A trapped particle with a non-parabolic dispersion

(a) A particle on the line has the energy K + x², with ħ = 1 and K = p⁴ − p²/2 − p/2, where p is its momentum. Enclose its lowest level, written E₀.
(b) As in (a), with K = p⁴ − p²/2 − p.
(c) As in (a), with K = p⁴ − p²/2 − 2p.

Bounds are rounded outwards (lower ones down, upper ones up). Gaps and percentages come from the rounded numbers as printed.

(a) In momentum space the trap acts as the kinetic energy and K as the potential. Renaming p as x gives H = −d²/dx² + V. Here V = x⁴ − x²/2 − x/2.

For real W(x), integrating ‖ψ′ + Wψ‖² by parts gives H = A†A + U, with A = d/dx + W and U = V + W′ − W². As A†A ≥ 0, E₀ ≥ inf U, and a number lies under U if the difference can be written with no negative term.

With W = ax, U = x⁴ − (a² + 1/2)x² − x/2 + a, and inf U is largest near a = 0.741. For W = x,
  W′ = 1 and W² = x²
  U = x⁴ − 3x²/2 − x/2 + 1
  U + 1/40 = x⁴ − 3x²/2 − x/2 + 41/40 = (x² − 7/8)² + (1/4)(x − 1)² + 3/320 ≥ 0
so E₀ ≥ −1/40 > −0.03.

With W = bx + a, U = x⁴ − (b² + 1/2)x² − (2ab + 1/2)x + b − a², and inf U is largest near a = −0.278 and b = 0.898. For W = x − 1/4,
  W′ = 1 and W² = x² − x/2 + 1/16
  U = x⁴ − 3x²/2 + 15/16
  U − 3/8 = x⁴ − 3x²/2 + 9/16 = (x² − 3/4)² ≥ 0
so E₀ ≥ 3/8 > 0.37.

Upper bound. The mean energy of any trial state is at least E₀. Take ψ = φ = e^(−3(x − 1/6)²/4), so that ψ′/φ = 1/4 − 3x/2. Averaging over the normalized φ², x is Gaussian with mean 1/6 and variance 1/3, so ⟨x⟩ = 1/6, ⟨x²⟩ = 13/36 and ⟨x⁴⟩ = 505/1296. Then
  kinetic = ⟨9x²/4 − 3x/4 + 1/16⟩ = 13/16 − 1/8 + 1/16 = 3/4
  potential = ⟨x⁴ − x²/2 − x/2⟩ = 505/1296 − 13/72 − 1/12 = 163/1296
and E₀ ≤ 3/4 + 163/1296 = 1135/1296 < 0.88.

So 0.37 ≤ E₀ ≤ 0.88, a gap of 43% of the zero-point energy (1.19). Numerically (uncertified) E₀ ≈ 0.830. On the same scale the lower bounds −0.03 and 0.37 miss it by 72% and 39%, and the upper by 4.2%.

(b) Here V = x⁴ − x²/2 − x.

With W = ax², U = (1 − a²)x⁴ − x²/2 + (2a − 1)x, and inf U is largest near a = 0.500. For W = x²/2,
  W′ = x and W² = x⁴/4
  U = 3x⁴/4 − x²/2
  U + 1/12 = 3x⁴/4 − x²/2 + 1/12 = (3/4)(x² − 1/3)² ≥ 0
so E₀ ≥ −1/12 > −0.084.

With W = bx + a, U = x⁴ − (b² + 1/2)x² − (2ab + 1)x + b − a², and inf U is largest near a = −0.500 and b = 1.00. For W = x − 1/2,
  W′ = 1 and W² = x² − x + 1/4
  U = x⁴ − 3x²/2 + 3/4
  U − 3/16 = x⁴ − 3x²/2 + 9/16 = (x² − 3/4)² ≥ 0
so E₀ ≥ 3/16 > 0.187.

With W = kx² + bx + a, U = (1 − k²)x⁴ − 2bkx³ − (2ak + b² + 1/2)x² + (−2ab + 2k − 1)x + b − a², and inf U is largest near a = −0.357, b = 0.761 and k = 0.384. For W = 3x²/8 + 3x/4 − 3/8,
  W′ = 3x/4 + 3/4 and W² = 9x⁴/64 + 9x³/16 + 9x²/32 − 9x/16 + 9/64
  U = 55x⁴/64 − 9x³/16 − 25x²/32 + 5x/16 + 39/64
  U − 1/3 = (x + 3/5)²[(55/64)(x − 51/55)² + 9/440] + (1/16)(x − 1/5)² + 1/6000 ≥ 0
so E₀ ≥ 1/3 > 0.333.

Upper bound. Take ψ = φ = e^(−3(x − 1/4)²/4), so that ψ′/φ = 3/8 − 3x/2. Averaging over the normalized φ², x is Gaussian with mean 1/4 and variance 1/3, so ⟨x⟩ = 1/4, ⟨x²⟩ = 19/48 and ⟨x⁴⟩ = 355/768. Then
  kinetic = ⟨9x²/4 − 9x/8 + 9/64⟩ = 57/64 − 9/32 + 9/64 = 3/4
  potential = ⟨x⁴ − x²/2 − x⟩ = 355/768 − 19/96 − 1/4 = 11/768
and E₀ ≤ 3/4 + 11/768 = 587/768 < 0.765.

So 0.333 ≤ E₀ ≤ 0.765, a gap of 30% of the zero-point energy (1.43). Numerically (uncertified) E₀ ≈ 0.7117. On the same scale the lower bounds −0.084, 0.187 and 0.333 miss it by 56%, 37% and 26%, and the upper by 3.7%.

(c) Here V = x⁴ − x²/2 − 2x.

With W = ax², U = (1 − a²)x⁴ − x²/2 + (2a − 2)x, and inf U is largest near a = 0.843. For W = 2x²/3,
  W′ = 4x/3 and W² = 4x⁴/9
  U = 5x⁴/9 − x²/2 − 2x/3
  U + 2/3 = 5x⁴/9 − x²/2 − 2x/3 + 2/3 = (5/9)(x² − 3/4)² + (1/3)(x − 1)² + 1/48 ≥ 0
so E₀ ≥ −2/3 > −0.667.

With W = bx² + a, U = (1 − b²)x⁴ − (2ab + 1/2)x² + (2b − 2)x − a², and inf U is largest near a = −0.250 and b = 1.00. For W = x² − 1/4,
  W′ = 2x and W² = x⁴ − x²/2 + 1/16
  U = −1/16
so E₀ ≥ −1/16 > −0.063.

With W = kx² + bx + a, U = (1 − k²)x⁴ − 2bkx³ − (2ak + b² + 1/2)x² + (−2ab + 2k − 2)x + b − a², and inf U is largest near a = −0.670, b = 0.589 and k = 0.709. For W = 3x²/4 + x/2 − 5/8,
  W′ = 3x/2 + 1/2 and W² = 9x⁴/16 + 3x³/4 − 11x²/16 − 5x/8 + 25/64
  U = 7x⁴/16 − 3x³/4 + 3x²/16 + x/8 + 7/64
  U − 7/72 = 7x⁴/16 − 3x³/4 + 3x²/16 + x/8 + 7/576 = (7/16)(x² − 6x/7 − 1/6)² + x²/84 ≥ 0
so E₀ ≥ 7/72 > 0.097.

Upper bound. Take ψ = φ = e^(−3(x − 1/2)²/4), so that ψ′/φ = 3/4 − 3x/2. Averaging over the normalized φ², x is Gaussian with mean 1/2 and variance 1/3, so ⟨x⟩ = 1/2, ⟨x²⟩ = 7/12 and ⟨x⁴⟩ = 43/48. Then
  kinetic = ⟨9x²/4 − 9x/4 + 9/16⟩ = 21/16 − 9/8 + 9/16 = 3/4
  potential = ⟨x⁴ − x²/2 − 2x⟩ = 43/48 − 7/24 − 1 = −19/48
and E₀ ≤ 3/4 − 19/48 = 17/48 < 0.355.

So 0.097 ≤ E₀ ≤ 0.355, a gap of 14% of the zero-point energy (1.82). Numerically (uncertified) E₀ ≈ 0.2745. On the same scale the lower bounds −0.667, −0.063 and 0.097 miss it by 52%, 19% and 9.8%, and the upper by 4.4%.